Free energy of a lattice gas with plaquette interactions

Each site of the infinite square lattice is empty (0) or occupied (1). Every 2×2 block has Boltzmann weight 2 with no particle or just a diagonal pair; 1 with one particle, just an adjacent pair, three particles or four particles. Bound κ = lim Z^(1/N), where Z sums these weights on a rectangle of N sites with free boundaries. The free energy per site is −kT ln κ.

Bounds are rounded outwards (lower ones down, upper ones up), and the gaps between them come from the printed numbers.

Let λₙ and μₙ be the growth factors of Z per row on an open strip and on a cylinder, with rows of n sites. Building Z column by column instead uses a matrix S that is symmetric, because the weights are mirror symmetric. Rayleigh's principle for S, with half of a strip as trial vector, gives κ^(n−m) ≥ λₙ/λₘ for odd m < n, and tr Sⁿ gives κⁿ ≤ μₙ for even n (Calkin–Wilf).

Each growth factor is the top eigenvalue of a transfer matrix T. Rows equivalent under spatial symmetry form one class. Entry (i, j) sums the weights of all rows of class j that can follow one of class i.

Strip of 1, on 0, 1: T = [1 1; 1 1], so λ₁ = 2.
Strip of 2, on 00, 01, 11: T = [2 2 1; 1 3 1; 1 2 1] has the characteristic factor x² − 5x + 1, so λ₂ = (5 + √21)/2 ≈ 4.7913.
Cylinder of 2, joined both ways round, on 00, 01, 11: T = [4 2 1; 1 5 1; 1 2 1] has the characteristic factor x² − 7x + 3, so μ₂ = (7 + √37)/2 ≈ 6.5414.
Strip of 3, on 000, 001, 010, 011, 101, 111: T = [4 4 1 2 1 1; 2 3 2 3 1 1; 1 4 1 2 4 1; 1 3 1 2 2 1; 1 2 4 4 1 1; 1 2 1 2 1 1] maps (44, 40, 44, 33, 43, 26) to (515, 464, 512, 386, 501, 303), so 464/40 ≤ λ₃ ≤ 515/44. Numerically, λ₃ ≈ 11.652.
Cylinder of 3, on 000, 001, 011, 111: T = [8 6 3 1; 2 6 6 1; 1 6 5 1; 1 3 3 1] maps (44, 31, 26, 16) to (632, 446, 376, 231), so 632/44 ≤ μ₃ ≤ 376/26. Numerically, μ₃ ≈ 14.404.
Strip of 4, on 0000, 0001, 0010, 0011, 0101, 0110, 0111, 1001, 1011, 1111: T = [8 8 4 4 2 1 2 2 2 1; 4 6 5 3 3 2 3 2 2 1; 2 5 4 4 5 1 2 2 5 1; 2 3 4 4 3 1 2 1 3 1; 1 3 5 3 9 2 3 2 5 1; 1 4 2 2 4 1 2 4 4 1; 1 3 2 2 3 1 2 2 3 1; 2 4 4 2 4 4 4 2 2 1; 1 2 5 3 5 2 3 1 3 1; 1 2 2 2 2 1 2 1 2 1] maps (53, 47, 46, 35, 51, 37, 29, 42, 38, 23) to (1504, 1326, 1312, 998, 1446, 1045, 825, 1199, 1077, 647), so 647/23 ≤ λ₄ ≤ 1199/42. Numerically, λ₄ ≈ 28.381.
Cylinder of 4, on 0000, 0001, 0011, 0101, 0111, 1111: T = [16 16 8 2 4 1; 4 13 8 5 7 1; 2 8 8 4 6 1; 1 10 8 17 10 1; 1 7 6 5 6 1; 1 4 4 2 4 1] maps (57, 41, 30, 53, 27, 16) to (2038, 1471, 1072, 1894, 967, 571), so 571/16 ≤ μ₄ ≤ 1471/41. Numerically, μ₄ ≈ 35.791.
Cylinder of 6, on 000000, 000001, 000011, 000101, 000111, 001001, 001011, 001111, 010101, 010111, 011011, 011111, 111111: T = [64 96 48 24 24 12 24 12 2 6 3 6 1; 16 60 36 33 21 12 36 12 5 12 6 9 1; 8 36 25 24 16 12 32 12 4 10 5 8 1; 4 33 24 42 18 12 48 12 17 27 9 12 1; 4 21 16 18 14 9 26 10 5 11 5 8 1; 4 24 24 24 18 12 48 12 8 18 18 12 1; 2 18 16 24 13 12 47 12 10 19 11 11 1; 2 12 12 12 10 6 24 9 4 10 6 8 1; 1 15 12 51 15 12 60 12 65 51 12 15 1; 1 12 10 27 11 9 38 10 17 23 8 11 1; 1 12 10 18 10 18 44 12 8 16 9 10 1; 1 9 8 12 8 6 22 8 5 11 5 8 1; 1 6 6 6 6 3 12 6 2 6 3 6 1] maps (40, 28, 20, 27, 15, 22, 19, 11, 35, 18, 16, 10, 6) to (8360, 5909, 4206, 5627, 3105, 4556, 4020, 2319, 7379, 3753, 3394, 2073, 1232), so 1232/6 ≤ μ₆ ≤ 3394/16. Numerically, μ₆ ≈ 209.83.

Each eigenvalue lies between a Rayleigh quotient and the largest ratio (Tv)ᵢ/vᵢ of a positive vector (Collatz–Wielandt), and what follows uses those enclosures unrounded, or the exact values. The table skips some odd n, takes the best m, and gives the least gap so far in ln κ over the estimated entropy, Δ ≈ 0.605 per site.
n | m | κ ≥ | κ ≤ | gap/Δ | time
2 | 1 | 2.3956 | 2.5577 | 11% | <0.01 s
3 | 1 | 2.4137 | – | 9.6% | <0.01 s
4 | 3 | 2.4356 | 2.4460 | 0.70% | <0.01 s
5 | 3 | 2.4360 | – | 0.68% | <0.01 s
6 | 5 | 2.4365 | 2.4377 | 0.081% | <0.01 s
8 | 7 | 2.43657 | 2.43675 | 0.012% | <0.01 s
10 | 9 | 2.436589 | 2.436617 | 0.0019% | 0.01 s
12 | 11 | 2.4365915 | 2.4365963 | 0.00033% | 0.04 s
14 | 13 | 2.43659181 | 2.43659268 | 5.9×10⁻⁵% | 0.2 s
16 | 15 | 2.43659187 | 2.43659204 | 1.2×10⁻⁵% | 0.8 s

Parity matters here: μ₃^(1/3) = 2.4331 is below κ.

Altogether 0.890600288 ≤ ln κ ≤ 0.890600359. With all weights raised to the powers 1 ∓ 0.001, μ₁₆ gives κ ≤ 2.43589692 and κ ≤ 2.43728793. As ln κ is convex in that power, chords to κ ≥ 2.43659187 bound its slope, the mean log weight per site: 0.28525 ≤ ⟨ln w⟩ ≤ 0.28563. So the entropy has 0.60497 ≤ ln κ − ⟨ln w⟩ ≤ 0.60536.